Bounds on BeHe₂⁶⁺ (isosceles triangle with apex angle 45°, R = 1 bohr) carried over from other molecules

Two electrons move in the continuum around fixed nuclei: He(1) and He(2) are each a distance R from Be, at an angle of 45°, where R = 1. In atomic units Ĥ = h₁ + h₂ + 1/r₁₂, with h = −∇²/2 − 2/r_He(1) − 4/r_Be − 2/r_He(2). Energies omit the nuclear repulsion, 4/0.7654 + 2·8/1 ≈ 21.226. The point group is C2v, with He(1) at (0, 0.38, −0.46), Be at (0, 0, 0.46) and He(2) at (0, −0.38, −0.46). How well do certified results for other charges and sizes bound the energy E of its lowest singlet and triplet, with no new integral?

Bounds are rounded outwards (lower ones down, upper ones up), with L/κ and its weighted sum rounded down. Percentages come from the printed numbers.

Let another molecule have the certified lower bound L, and fit on some of these centres when enlarged κ times. Scaling gives κT − ΣZ/r + 1/r₁₂ ≥ L/κ with its charges Z, where T is the kinetic energy. Averaging over equivalent placings shares those charges out. From a library of solved molecules of comparable charge and size, a linear program picks some, with weights w that use no more repulsion than Ĥ has (Σw ≤ 1), and leave a share t = 1 − Σwκ ≥ 0 of T. If charges totalling z are still missing, they and tT are bounded like a hydrogenic atom, which costs z²/t for singlets and 5z²/(8t) for triplets. Then E is at least Σ wL/κ less that cost. Each row names a molecule, its charges and the centres that it is put on, and κ is the first two centres' distance here over that in the molecule (rounded up if irrational).

singlets of diatomics | L | κ | Z at He(1) | Z at Be | L/κ | w
Be₂⁶⁺ (4, 4) on He(1), Be | −23.854 | 1/1 = 1 | 2 | 4 | −23.854 | 1
weighted sum |  | 1 | 2 | 4 | −23.8540 | 1

No charge is missing, so E ≥ −23.8540.

singlets of up to three centres | L | κ | Z at He(1) | Z at Be | L/κ | w
LiHeH⁴⁺ (2, 3, 1) on He(1), Be, He(2) | −12.559 | 1/1.25 = 0.8 | 1.5 | 3 | −15.699 | 10/21
LiHe₂⁵⁺ (2, 3, 2) on He(1), Be, He(2) | −16.669 | 1/1 = 1 | 2 | 3 | −16.669 | 1/7
BHe₂⁷⁺ (2, 5, 2) on He(1), Be, He(2) | −32.448 | 1/0.8 = 1.25 | 2 | 5 | −25.959 | 1/7
C₂¹⁰⁺ (6, 6) on He(1), Be | −50.861 | 1/0.8 = 1.25 | 3 | 6 | −40.689 | 5/21
weighted sum |  | 1 | 2 | 4 | −23.2533 | 1

No charge is missing, so E ≥ −23.2533. From above, the library's best singlet trial function for this shape, that of BHe₂⁷⁺ (2, 5, 2) on He(1), Be, He(2), with κ = 1.25, has T ≤ 21.122, 1/r₁₂ ≤ 2.693 and Σ1/r ≥ 2.774 at He(1)/He(2) and 9.032 at Be, so E ≤ 21.122/1.25² + (2.693 − 4·2.774 − 4·9.032)/1.25 ≤ −22.106.

triplets of diatomics | L | κ | Z at He(1) | Z at Be | L/κ | w
Be₂⁶⁺ (4, 4) on He(1), Be | −22.842 | 1/1 = 1 | 2 | 4 | −22.842 | 1
weighted sum |  | 1 | 2 | 4 | −22.8420 | 1

No charge is missing, so E ≥ −22.8420.

triplets of up to three centres | L | κ | Z at He(1) | Z at Be | L/κ | w
He₃⁴⁺ (2, 2, 2) on He(1), Be, He(2) | −10.101 | 1/1.25 = 0.8 | 2 | 2 | −12.627 | 1/9
LiHeH⁴⁺ (2, 3, 1) on He(1), Be, He(2) | −11.326 | 1/1.25 = 0.8 | 1.5 | 3 | −14.158 | 4/9
BHe₂⁷⁺ (2, 5, 2) on He(1), Be, He(2) | −27.152 | 1/0.8 = 1.25 | 2 | 5 | −21.722 | 2/9
C₂¹⁰⁺ (6, 6) on He(1), Be | −49.728 | 1/0.8 = 1.25 | 3 | 6 | −39.783 | 2/9
weighted sum |  | 1 | 2 | 4 | −21.3633 | 1

No charge is missing, so E ≥ −21.3633. From above, the library's best triplet trial function for this shape, that of BHe₂⁷⁺ (2, 5, 2) on He(1), Be, He(2), with κ = 1.25, has T ≤ 18.696, 1/r₁₂ ≤ 1.245 and Σ1/r ≥ 3.651 at He(1)/He(2) and 6.497 at Be, so E ≤ 18.696/1.25² + (1.245 − 4·3.651 − 4·6.497)/1.25 ≤ −19.512.

Solving this system directly shows the losses. In brackets is each bound's distance from the direct upper bound, relative to the ionization energy (the ion's ground energy, from a separate trial function, less this level's upper bound: −12.179 + 22.191 = 10.012 for ¹A₁, −12.179 + 19.578 = 7.399 for ³A₁):

spin | direct enclosure | direct, without electron repulsion | carried lower bounds | carried upper bound
singlet | [−22.1912515, −22.1912167] | −24.370 (22%) | −23.8540 (17%), −23.2533 (11%) | −22.106 (0.85%)
triplet | [−19.5786169, −19.5785685] | −20.617 (14%) | −22.8420 (44%), −21.3633 (24%) | −19.512 (0.90%)

The carried bounds alone put the triplet at least 0.7427 above the singlet.